# Selected configuration interaction with a rigorous bound on everything left out: 3 electrons in 6 orbitals of BeN at 1.40 Å

BeN, with its nuclei 1.40 Å apart along z. We keep 3 electrons in 6 localized ROHF/cc-pVDZ orbitals of the doublet, and freeze the other 8. Filled in the mean field: 1 = σ(Be–N). Half filled: 2 = πy(Be–N). Empty: 3 = πy*(Be–N), 4 = πx*(Be–N), 5 = sp(Be), 6 = σ*(Be–N). The exchange integrals (pq|pq) listed below are rounded up, to keep the repulsion positive.

H = Σ h_pq E_pq + ½ Σ (pq|rs) (E_pq E_rs − δ_qr E_ps), where E_pq = a†_p↑ a_q↑ + a†_p↓ a_q↓. It is defined by these rounded integrals, in units of 5 millihartree, with h_pq = h_qp and (pq|rs) = (qp|rs) = (rs|pq). Any others are zero.
h11 = −418, h22 = −290, h33 = −178, h44 = −200, h55 = −166, h66 = −165, h15 = 20, h16 = 49, h23 = 37, h56 = −31
(11|11) = 146, (11|22) = 113, (11|33) = 81, (11|44) = 87, (11|55) = 59, (11|66) = 102, (22|22) = 111, (22|33) = 76, (22|44) = 78, (22|55) = 51, (22|66) = 86, (33|33) = 73, (33|44) = 68, (33|55) = 65, (33|66) = 70, (44|44) = 77, (44|55) = 63, (44|66) = 73, (55|55) = 86, (55|66) = 55, (66|66) = 81
(12|12) = 18, (13|13) = 5, (14|14) = 6, (15|15) = 3, (16|16) = 21, (23|23) = 19, (24|24) = 3, (25|25) = 1, (26|26) = 6, (34|34) = 4, (35|35) = 7, (36|36) = 8, (45|45) = 7, (46|46) = 8, (56|56) = 2
(11|15) = −13, (11|16) = −29, (11|23) = −20, (11|56) = 3, (22|15) = −7, (22|16) = −22, (22|23) = −25, (22|56) = 2, (33|15) = −2, (33|16) = −5, (33|23) = −3, (33|56) = 2, (44|15) = −3, (44|16) = −9, (44|23) = −8, (44|56) = 2, (55|15) = 2, (55|16) = 2, (55|23) = 7, (55|56) = −2, (66|15) = −6, (66|16) = −15, (66|23) = −11, (66|56) = 3
(12|13) = −3, (12|26) = −2, (12|35) = 2, (12|36) = 9, (13|26) = 4, (13|35) = 2, (13|36) = 1, (14|45) = 2, (14|46) = −1, (15|16) = 3, (15|23) = 2, (16|23) = 15, (16|56) = −1, (23|56) = −1, (25|35) = 2, (25|36) = 1, (26|35) = 2, (26|36) = 1, (35|36) = 4, (45|46) = 3

Proved bounds are rounded outwards, and the gaps between them come from the printed numbers. Means, estimates and other approximate numbers below are rounded one at a time, so a list of them can miss its exact total in the last digit, and one that shows as zero may just be small.

Let E be the lowest energy of 3 electrons with total spin 1/2. Diagonalizing H among a few configurations gives an upper bound, and second-order perturbation theory estimates what the others add. The aim is to turn that estimate into a lower bound, without using any matrix element between two of the others. Write n1 = E_11, T12 = E_12 + E_21 and so on.

## A cheap bound that depends only on the occupations

Let δn = n − (2, 1, 0, 0, 0, 0), and let X_pq be δn_p for p = q and T_pq for p < q. Let W = ½ Σ (pq|rs) X_pq X_rs, summed over p ≤ q and r ≤ s. Then H − W is a one-electron operator, which is h plus the mean field's Hartree potential, less its Hartree energy and the self-interaction ½ Σ (pr|rq) E_pq:
H − W = −830.5 − 112.5 δn1 − 32 δn2 + 2 δn3 − 0.5 δn4 − 50 δn5 + 62 δn6 − 9 T15 − 8 T16 − 14 T23 − 28.5 T56
Completing the square on each T in W leaves a screened repulsion between the δn alone. Rounded, with its diagonal lowered until an exact Cholesky factorization shows that W − W′ is a sum of squares, it is
W′ = 36 δn1² + 35 δn2² + 34 δn3² + 34.5 δn4² + 39 δn5² + 30 δn6² + 69 δn1 δn2 + 68 δn1 δn3 + 67 δn1 δn4 + 69 δn1 δn5 + 65 δn1 δn6 + 69 δn2 δn3 + 63 δn2 δn4 + 63 δn2 δn5 + 63 δn2 δn6 + 64 δn3 δn4 + 68 δn3 δn5 + 62 δn3 δn6 + 68 δn4 δn5 + 62 δn4 δn6 + 62 δn5 δn6
Squaring a_p ± a_q and its adjoint shows that ±T_pq is at most n_p + n_q, at most 4 − n_p − n_q, and so at most 2. Bound each T in H − W by the first of these if the mean field puts fewer than two electrons in p and q, by the second if it puts more, and otherwise by 2. Then H ≥ M, where
M = −878.5 − 112.5 δn1 − 46 δn2 − 12 δn3 − 0.5 δn4 − 78.5 δn5 + 33.5 δn6 + W′

From here on, write the occupations in a row, and measure energies from that of the mean-field determinant 210000, which is −772. M is −106.5 there, so it is a poor bound by itself. But it is positive for most occupations, and only 13 of the 50 ways to occupy the orbitals with this spin have M ≤ 0:
210000: −106.5, 201000: −72.5, 200100: −54.5, 200010: −128, 200001: −25, 120000: −38, 111000: −4, 110010: −66.5, 101010: −26.5, 100110: −7.5, 100020: −73, 020010: −1, 010020: −14.5

## Completing the square on the coupling

Let P project on some chosen occupations, with all their spin couplings, and Q on the rest. Take an energy L below the M of all the rest, and let D = Q (M − L) Q and C = Q H P. Then
H − L = (D + C)† D⁻¹ (D + C) + Q (H − M) Q + [P (H − L) P − C† D⁻¹ C].
The first two terms are nonnegative, so E ≥ L whenever the small matrix in brackets is. That matrix is second-order perturbation theory, with M in its denominators in place of the true energies. In each round below, the matrix in brackets was checked to be positive in exact arithmetic, and the upper bound, which is the lowest eigenvalue of PHP rounded up, was checked too. We stop if the two bounds differ by less than 1 millihartree plus 12% of the upper bound's size. Start with P as the occupations just listed.

## Round 1

P has 17 states. The upper bound is −0.06, and the highest L that works is −14.72. The lowest eigenvector x of the matrix in brackets has its main weights of about 0.91 on 200010, 0.05 on 200001 and 0.03 on 100020.
So L is now limited by a state that is unlike the mean field. What lowers it most is its coupling to 100011, whose M is 32.72 above L.
For the main occupations outside P, the table shows the length v of the part of Hx that has them, the mean energy H̄ of that part, and how much it lowers the energy of x in perturbation theory and in the bound. The table has up to ten of them, those for which its last column is largest.

| occupations | v | H̄ | M | v²/(H̄ − L) | v²/(M − L) |
| --- | --- | --- | --- | --- | --- |
| 102000 | 1.18 | 228.0 | 30 | 0.01 | 0.03 |
| 100011 | 33.52 | 255.4 | 18 | 4.16 | 34.34 |
| 020001 | 6.27 | 304.0 | 110 | 0.12 | 0.32 |
| 011010 | 6.75 | 345.8 | 39 | 0.13 | 0.85 |
| 011001 | 1.12 | 376.7 | 144 | 0.00 | 0.01 |
| 002010 | 2.68 | 446.0 | 79 | 0.02 | 0.08 |
| 000210 | 5.11 | 402.0 | 120 | 0.06 | 0.19 |
| 000201 | 1.36 | 422.0 | 219 | 0.00 | 0.01 |
| 000021 | 6.90 | 469.0 | 73 | 0.10 | 0.54 |
| 000012 | 18.98 | 465.0 | 166 | 0.75 | 1.99 |

Summed over everything outside P, with unrounded values, the energy of x is lowered by about 5.35 in perturbation theory and by 38.37 in the bound.
In the table, the difference is largest for 100011, so move that into P.

## Round 2

P has 19 states. The upper bound is −0.06, and the highest L that works is −8.58. The lowest eigenvector x of the matrix in brackets has its main weights of about 0.99 on 210000.

| occupations | v | H̄ | M | v²/(H̄ − L) | v²/(M − L) |
| --- | --- | --- | --- | --- | --- |
| 110001 | 2.26 | 186.6 | 40.5 | 0.03 | 0.10 |
| 101001 | 21.94 | 278.1 | 74.5 | 1.68 | 5.79 |
| 021000 | 4.61 | 258.0 | 68.5 | 0.08 | 0.28 |
| 012000 | 5.24 | 332.0 | 102.5 | 0.08 | 0.25 |
| 010200 | 5.88 | 312.0 | 131.5 | 0.11 | 0.25 |
| 010011 | 5.77 | 340.2 | 80.5 | 0.10 | 0.37 |
| 010002 | 20.78 | 399.0 | 189.5 | 1.06 | 2.18 |
| 001020 | 2.28 | 471.0 | 31.5 | 0.01 | 0.13 |
| 001011 | 1.70 | 447.5 | 120.5 | 0.01 | 0.02 |
| 001002 | 1.90 | 477.0 | 223.5 | 0.01 | 0.02 |

Summed over everything outside P, with unrounded values, the energy of x is lowered by about 3.15 in perturbation theory and by 9.39 in the bound.
In the table, the difference is largest for 101001 and 010002, so move those into P.

## Round 3

P has 22 states. The upper bound is −2.46, and the highest L that works is −4.51. The lowest eigenvector x of the matrix in brackets has its main weights of about 0.98 on 210000.

| occupations | v | H̄ | M | v²/(H̄ − L) | v²/(M − L) |
| --- | --- | --- | --- | --- | --- |
| 110001 | 6.42 | 190.9 | 40.5 | 0.21 | 0.92 |
| 021000 | 3.08 | 258.0 | 68.5 | 0.04 | 0.13 |
| 012000 | 5.23 | 332.0 | 102.5 | 0.08 | 0.26 |
| 010200 | 5.37 | 312.0 | 131.5 | 0.09 | 0.21 |
| 010011 | 9.94 | 340.5 | 80.5 | 0.29 | 1.16 |
| 001200 | 0.07 | 403.0 | 169.5 | 0.00 | 0.00 |
| 001020 | 2.47 | 471.0 | 31.5 | 0.01 | 0.17 |
| 001011 | 1.30 | 448.3 | 120.5 | 0.00 | 0.01 |
| 001002 | 3.93 | 477.0 | 223.5 | 0.03 | 0.07 |

Summed over everything outside P, with unrounded values, the energy of x is lowered by about 0.75 in perturbation theory and by 2.92 in the bound.
In the table, the difference is largest for 110001 and 010011, so move those into P.

## Round 4

P has 26 states. The upper bound is −2.67, and the highest L that works is −3.46. The lowest eigenvector x of the matrix in brackets has its main weights of about 0.99 on 210000.

Summed over everything outside P, with unrounded values, the energy of x is lowered by about 0.27 in perturbation theory and by 0.83 in the bound.
More rounds would narrow the window further, at the cost of a larger matrix. But we allow only four rounds, or five if the fourth is limited by a state that is unlike the mean field.

## Result

So −775.46 ≤ E ≤ −774.67 is proved for this Hamiltonian. The window is 0.79 wide (about 4.0 millihartree), against the 2.67 by which the upper bound lies below the mean-field determinant. Diagonalizing in floating point gives E ≈ −774.93, which isn't part of the proof.

# The same method for 6 electrons in 5 orbitals of the molecule CC1CS1

The molecule C₃H₆S (SMILES CC1CS1, with its heavy atoms numbered from the left). Bond lengths in Å: C2–C3 1.48; C3–S 1.80. We keep 6 electrons in 5 delocalized RHF/6-31G orbitals, named by their main parts, and freeze the other 34. Filled in the mean field: 1 = σ(C2–C3) + s(S) + σ(C3–S), 2 = σ(C2–C3) − s(S), 3 = σ(C2–C3) + s(S) − σ(C3–S). Empty: 4 = σ*(C3–S), 5 = σ*(C2–C3). The exchange integrals (pq|pq) listed below are rounded up, to keep the repulsion positive.

H = Σ h_pq E_pq + ½ Σ (pq|rs) (E_pq E_rs − δ_qr E_ps), where E_pq = a†_p↑ a_q↑ + a†_p↓ a_q↓. It is defined by these rounded integrals, in millihartree, with h_pq = h_qp and (pq|rs) = (qp|rs) = (rs|pq). Any others are zero.
h11 = −2926, h22 = −2570, h33 = −2277, h44 = −2013, h55 = −1755, h12 = −59, h13 = 117, h14 = 10, h15 = 105, h23 = −59, h24 = −150, h25 = 86, h34 = 63, h35 = −14, h45 = 74
(11|11) = 508, (11|22) = 428, (11|33) = 404, (11|44) = 446, (11|55) = 473, (22|22) = 427, (22|33) = 384, (22|44) = 388, (22|55) = 408, (33|33) = 401, (33|44) = 415, (33|55) = 379, (44|44) = 477, (44|55) = 411, (55|55) = 618
(12|12) = 129, (13|13) = 56, (14|14) = 54, (15|15) = 73, (23|23) = 92, (24|24) = 37, (25|25) = 65, (34|34) = 106, (35|35) = 31, (45|45) = 25
(11|12) = 39, (11|13) = −40, (11|14) = 4, (11|15) = −30, (11|23) = 46, (11|24) = 56, (11|25) = −20, (11|34) = −28, (11|35) = 14, (11|45) = −22, (22|12) = 10, (22|13) = 10, (22|14) = −6, (22|15) = −6, (22|23) = −4, (22|24) = 20, (22|25) = −2, (22|34) = 18, (22|35) = 5, (22|45) = −7, (33|12) = 3, (33|13) = −22, (33|14) = 9, (33|15) = −28, (33|23) = −1, (33|24) = 2, (33|25) = −23, (33|34) = −16, (33|35) = −8, (33|45) = −9, (44|12) = 3, (44|13) = −53, (44|14) = 11, (44|15) = −55, (44|23) = 21, (44|24) = 22, (44|25) = −49, (44|34) = −54, (44|35) = −14, (44|45) = −21, (55|12) = 155, (55|13) = 16, (55|14) = 59, (55|15) = −15, (55|23) = 107, (55|24) = 33, (55|25) = −2, (55|34) = −83, (55|35) = 25, (55|45) = 15
(12|13) = 28, (12|14) = 54, (12|15) = −5, (12|23) = 74, (12|25) = 5, (12|34) = −57, (12|35) = 15, (12|45) = 16, (13|14) = 5, (13|15) = 23, (13|23) = −4, (13|24) = −20, (13|25) = 21, (13|34) = 19, (13|35) = 2, (13|45) = 20, (14|15) = −19, (14|23) = 14, (14|24) = −12, (14|25) = −6, (14|34) = −42, (14|35) = 7, (14|45) = −4, (15|23) = −5, (15|24) = 4, (15|25) = 65, (15|34) = 41, (15|35) = 28, (15|45) = 20, (23|24) = 22, (23|25) = −8, (23|34) = −68, (23|35) = 4, (23|45) = 19, (24|25) = 4, (24|34) = −3, (24|35) = 14, (24|45) = −10, (25|34) = 39, (25|35) = 34, (25|45) = 12, (34|35) = 13, (34|45) = −8, (35|45) = −4

Let E be the lowest energy of 6 electrons with total spin 0.

## A cheap bound that depends only on the occupations

Let δn = n − (2, 2, 2, 0, 0), and let X_pq be δn_p for p = q and T_pq for p < q. Let W = ½ Σ (pq|rs) X_pq X_rs, summed over p ≤ q and r ≤ s. Then H − W is a one-electron operator, which is h plus the mean field's Hartree potential, less its Hartree energy and the self-interaction ½ Σ (pr|rq) E_pq:
H − W = −10266 − 656 δn1 − 467 δn2 − 242 δn3 + 135.5 δn4 + 359 δn5 − 4 T12 + 14 T13 − 3 T14 − 2 T15 − 4 T23 − 14 T24 + 3.5 T25 + 34.5 T34 − 4 T35 + 2 T45
Completing the square on each T in W leaves a screened repulsion between the δn alone. Rounded, with its diagonal lowered until an exact Cholesky factorization shows that W − W′ is a sum of squares, it is
W′ = 187 δn1² + 189 δn2² + 187.5 δn3² + 194 δn4² + 186 δn5² + 377 δn1 δn2 + 372 δn1 δn3 + 372 δn1 δn4 + 358 δn1 δn5 + 375 δn2 δn3 + 377 δn2 δn4 + 360 δn2 δn5 + 376 δn3 δn4 + 359 δn3 δn5 + 369 δn4 δn5
Squaring a_p ± a_q and its adjoint shows that ±T_pq is at most n_p + n_q, at most 4 − n_p − n_q, and so at most 2. Bound each T in H − W by the first of these if the mean field puts fewer than two electrons in p and q, by the second if it puts more, and otherwise by 2. Then H ≥ M, where
M = −10388 − 638 δn1 − 459 δn2 − 224 δn3 + 133.5 δn4 + 357 δn5 + W′

From here on, write the occupations in a row, and measure energies from that of the mean-field determinant 22200, which is −9900. M is −488 there, so it is a poor bound by itself. But it is positive for most occupations, and only two of the 45 ways to occupy the orbitals with this spin have M ≤ 0:
22200: −488, 22110: −125

## Completing the square on the coupling

In each round below, the matrix in brackets was checked to be positive in exact arithmetic, and the upper bound, which is the lowest eigenvalue of PHP rounded up, was checked too. Start with P as the occupations just listed.

## Round 1

P has two states. The upper bound is 0.0, and the highest L that works is −75.3. The lowest eigenvector x of the matrix in brackets has its main weights of about 1.00 on 22200.

| occupations | v | H̄ | M | v²/(H̄ − L) | v²/(M − L) |
| --- | --- | --- | --- | --- | --- |
| 22020 | 108.2 | 902 | 249 | 12.0 | 36.1 |
| 21111 | 69.8 | 1603 | 714 | 2.9 | 6.2 |
| 21102 | 47.5 | 1996 | 966.5 | 1.1 | 2.2 |
| 20220 | 38.3 | 1482 | 721 | 0.9 | 1.8 |
| 20202 | 64.9 | 2215 | 1204 | 1.8 | 3.3 |
| 12120 | 58.7 | 1338 | 667.5 | 2.4 | 4.6 |
| 12111 | 77.4 | 1727 | 895 | 3.3 | 6.2 |
| 11202 | 91.8 | 2422 | 1384 | 3.4 | 5.8 |
| 02220 | 54.3 | 1763 | 1091 | 1.6 | 2.5 |
| 02202 | 72.9 | 2450 | 1562 | 2.1 | 3.2 |

Summed over everything outside P, with unrounded values, the energy of x is lowered by about 33.9 in perturbation theory and by 76.3 in the bound.
In the table, the difference is largest for 22020, so move that into P.

## Round 2

P has three states. The upper bound is −12.3, and the highest L that works is −51.2. The lowest eigenvector x of the matrix in brackets has its main weights of about 0.99 on 22200.

| occupations | v | H̄ | M | v²/(H̄ − L) | v²/(M − L) |
| --- | --- | --- | --- | --- | --- |
| 22002 | 28.1 | 1653 | 732 | 0.5 | 1.0 |
| 21111 | 63.9 | 1598 | 714 | 2.5 | 5.3 |
| 21102 | 47.6 | 1996 | 966.5 | 1.1 | 2.2 |
| 20202 | 64.6 | 2215 | 1204 | 1.8 | 3.3 |
| 12120 | 65.3 | 1338 | 667.5 | 3.1 | 5.9 |
| 12111 | 69.9 | 1721 | 895 | 2.8 | 5.2 |
| 12102 | 39.1 | 2057 | 1144.5 | 0.7 | 1.3 |
| 11202 | 91.3 | 2422 | 1384 | 3.4 | 5.8 |
| 02220 | 47.5 | 1763 | 1091 | 1.2 | 2.0 |
| 02202 | 72.5 | 2450 | 1562 | 2.1 | 3.3 |

Summed over everything outside P, with unrounded values, the energy of x is lowered by about 20.8 in perturbation theory and by 38.8 in the bound.
In the table, the difference is largest for 21111, 21102, 20202, 12120, 12111, 11202, 02220 and 02202, so move those into P.

## Round 3

P has 13 states. The upper bound is −31.6, and the highest L that works is −39.0. The lowest eigenvector x of the matrix in brackets has its main weights of about 0.98 on 22200.

| occupations | v | H̄ | M | v²/(H̄ − L) | v²/(M − L) |
| --- | --- | --- | --- | --- | --- |
| 22011 | 18.6 | 1166 | 479.5 | 0.3 | 0.7 |
| 22002 | 35.2 | 1653 | 732 | 0.7 | 1.6 |
| 21210 | 8.5 | 714 | 110.5 | 0.1 | 0.5 |
| 20220 | 29.0 | 1482 | 721 | 0.6 | 1.1 |
| 12102 | 50.6 | 2057 | 1144.5 | 1.2 | 2.2 |
| 11220 | 14.7 | 1712 | 907 | 0.1 | 0.2 |
| 11211 | 11.8 | 1881 | 1134.5 | 0.1 | 0.1 |
| 11022 | 22.5 | 3315 | 2157 | 0.2 | 0.2 |
| 02211 | 25.7 | 1995 | 1315.5 | 0.3 | 0.5 |
| 02022 | 17.0 | 3320 | 2339 | 0.1 | 0.1 |

Summed over everything outside P, with unrounded values, the energy of x is lowered by about 3.9 in perturbation theory and by 7.7 in the bound.
In the table, the difference is largest for 22011, 22002, 21210, 20220 and 12102, so move those into P.

## Round 4

P has 18 states. The upper bound is −34.2, and the highest L that works is −35.9. The lowest eigenvector x of the matrix in brackets has its main weights of about 0.97 on 22200.

Summed over everything outside P, with unrounded values, the energy of x is lowered by about 1.0 in perturbation theory and by 1.6 in the bound.
The two bounds are now close, so stop here.

## Result

So −9935.9 ≤ E ≤ −9934.2 is proved for this Hamiltonian. The window is 1.7 millihartree wide, against the 34.2 by which the upper bound lies below the mean-field determinant. Diagonalizing in floating point gives E ≈ −9935.3, which isn't part of the proof.